Three-spin clusters in a Heisenberg magnet on a graph of seven sites and nine bonds

Site i has spin sᵢ and spin vector Sᵢ (ħ = 1). Enclose the lowest eigenvalue E₀ of
  (a) H = 2S₁·S₂ + S₁·S₃ + S₂·S₄ + 2S₂·S₅ + 2S₃·S₄ + 6S₃·S₆ + 2S₄·S₇ + 6S₅·S₆ + S₅·S₇, with all spins 1/2
  (b) H = 2S₁·S₂ + 3S₁·S₃ + 3S₂·S₄ + S₂·S₅ + S₃·S₄ + S₃·S₆ + 2S₄·S₇ + S₅·S₆ + 3S₅·S₇, with all spins 1/2

Bounds are rounded outwards (lower ones down, upper ones up). Percentages come from the rounded numbers as printed.

(a) Giving each term its own lowest eigenvalue, E₀ ≥ −69/4. On the doublets of three spins ½, the swaps 2Sᵢ·Sⱼ + ½ act as reflections in mirrors 60° apart. So a cluster with couplings u, v, w has the levels −(u + v + w)/4 ± R/2, with R² = u² + v² + w² − uv − uw − vw, and a quartet at (u + v + w)/4. Split H into these parts:
  (1/2)S₁·S₂ + (1/2)S₁·S₃ has R² = 1/4 + 1/4 − 1/4 = 1/4, minimum −1/2
  (3/2)S₁·S₂ + (3/2)S₂·S₅ has R² = 9/4 + 9/4 − 9/4 = 9/4, minimum −3/2
  (1/2)S₁·S₃ + (1/2)S₃·S₄ has R² = 1/4, minimum −1/2
  (1/2)S₂·S₄ + (1/2)S₃·S₄ has R² = 1/4, minimum −1/2
  (1/2)S₂·S₄ + (1/2)S₂·S₅ has R² = 1/4, minimum −1/2
  S₃·S₄ + S₄·S₇ has R² = 1 + 1 − 1 = 1, minimum −1
  6S₃·S₆ + 6S₅·S₆ has R² = 36 + 36 − 36 = 36, minimum −6
  S₄·S₇ + S₅·S₇ has R² = 1, minimum −1
The shared terms add up: 1/2 + 3/2 = 2 for S₁·S₂; 1/2 + 1/2 = 1 for S₁·S₃, S₂·S₄; 3/2 + 1/2 = 2 for S₂·S₅; 1/2 + 1/2 + 1 = 2 for S₃·S₄; 1 + 1 = 2 for S₄·S₇. So E₀ ≥ −23/2 = −11.5.

For an upper bound, take 2a + 2b − c − d, where a = (1,2)(3,6)(4,7), b = (1,2)(4,7)(5,6), c = (1,2)(3,4)(5,6), d = (2,5)(3,6)(4,7) are products of singlets (↑↓ − ↓↑)/√2, with the free spin up. Between two of them, Sᵢ·Sⱼ is −3/4 or 3/4 times the overlap if their bonds link i to j in an odd or even number of steps, and otherwise 0. So
  ⟨a|H|a⟩ = (3/4)(−2 − 6 − 2) = −15/2
  ⟨a|b⟩ = 1/2, ⟨a|H|b⟩ = (3/8)(−2 − 6 − 2 − 6) = −6
  ⟨a|c⟩ = −1/4, ⟨a|H|c⟩ = (−3/16)(−2 − 2 − 6 − 2 − 6 + 1) = 51/16
  ⟨a|d⟩ = −1/2, ⟨a|H|d⟩ = (−3/8)(−2 − 2 − 6 − 2) = 9/2
  ⟨b|H|b⟩ = (3/4)(−2 − 2 − 6) = −15/2
  ⟨b|c⟩ = −1/2, ⟨b|H|c⟩ = (−3/8)(−2 − 2 − 2 − 6) = 9/2
  ⟨b|d⟩ = −1/4, ⟨b|H|d⟩ = (−3/16)(−2 + 1 − 2 − 6 − 2 − 6) = 51/16
  ⟨c|H|c⟩ = (3/4)(−2 − 2 − 6) = −15/2
  ⟨c|d⟩ = 1/8, ⟨c|H|d⟩ = (3/32)(−2 + 1 + 1 − 2 − 2 − 6 − 2 − 6 + 1) = −51/32
  ⟨d|H|d⟩ = (3/4)(−2 − 6 − 2) = −15/2
and ⟨H⟩ = [4·(−15/2) + 8·(−6) − 4·(51/16) − 4·(9/2) + 4·(−15/2) − 4·(9/2) − 4·(51/16) − 15/2 + 2·(−51/32) − 15/2]/[4 + 8·(1/2) − 4·(−1/4) − 4·(−1/2) + 4 − 4·(−1/2) − 4·(−1/4) + 1 + 2·(1/8) + 1] = −1001/108 ≤ −9.2685.

Hence −11.5 ≤ E₀ ≤ −9.2685, a gap of 24% of the trial energy's depth below the spectrum's mean (at 0). Numerically (uncertified) E₀ ≈ −9.3392, so the lower bound has 97% of the slack.

(b) Term by term, E₀ ≥ −51/4. Split H into these parts:
  2S₁·S₂ + 2S₁·S₃ has R² = 4 + 4 − 4 = 4, minimum −2
  S₁·S₃ + S₃·S₆ has R² = 1, minimum −1
  (4/3)S₂·S₄ + S₃·S₄ has R² = 16/9 + 1 − 4/3 = 13/9, minimum −7/12 − √13/6
  (4/3)S₂·S₄ + S₂·S₅ has R² = 13/9, minimum −7/12 − √13/6
  (1/3)S₂·S₄ + (1/3)S₄·S₇ has R² = 1/9 + 1/9 − 1/9 = 1/9, minimum −1/3
  (5/3)S₄·S₇ + (5/3)S₅·S₇ has R² = 25/9 + 25/9 − 25/9 = 25/9, minimum −5/3
  S₅·S₆ + (4/3)S₅·S₇ has R² = 1 + 16/9 − 4/3 = 13/9, minimum −7/12 − √13/6
Here 2 + 1 = 3 for S₁·S₃; 4/3 + 4/3 + 1/3 = 3 for S₂·S₄; 1/3 + 5/3 = 2 for S₄·S₇; 5/3 + 4/3 = 3 for S₅·S₇. So E₀ ≥ −27/4 − √13/2 ≥ −8.5528.

For an upper bound, take 5a + 2b + 2c, where a = (1,3)(2,4)(5,7), b = (1,2)(3,4)(5,7), c = (1,3)(2,5)(4,7). So
  ⟨a|H|a⟩ = (3/4)(−3 − 3 − 3) = −27/4
  ⟨a|b⟩ = 1/2, ⟨a|H|b⟩ = (3/8)(−2 − 3 − 3 − 1 − 3) = −9/2
  ⟨a|c⟩ = 1/2, ⟨a|H|c⟩ = (3/8)(−3 − 3 − 1 − 2 − 3) = −9/2
  ⟨b|H|b⟩ = (3/4)(−2 − 1 − 3) = −9/2
  ⟨b|c⟩ = 1/4, ⟨b|H|c⟩ = (3/16)(−2 − 3 − 3 − 1 − 1 − 2 − 3) = −45/16
  ⟨c|H|c⟩ = (3/4)(−3 − 1 − 2) = −9/2
and ⟨H⟩ = [25·(−27/4) + 20·(−9/2) + 20·(−9/2) + 4·(−9/2) + 8·(−45/16) + 4·(−9/2)]/[25 + 20·(1/2) + 20·(1/2) + 4 + 8·(1/4) + 4] = −1629/220 ≤ −7.4045.

Hence −8.5528 ≤ E₀ ≤ −7.4045, a gap of 16% of the trial energy's depth below the spectrum's mean (at 0). Numerically E₀ ≈ −7.5392, so the lower bound has 88% of the slack.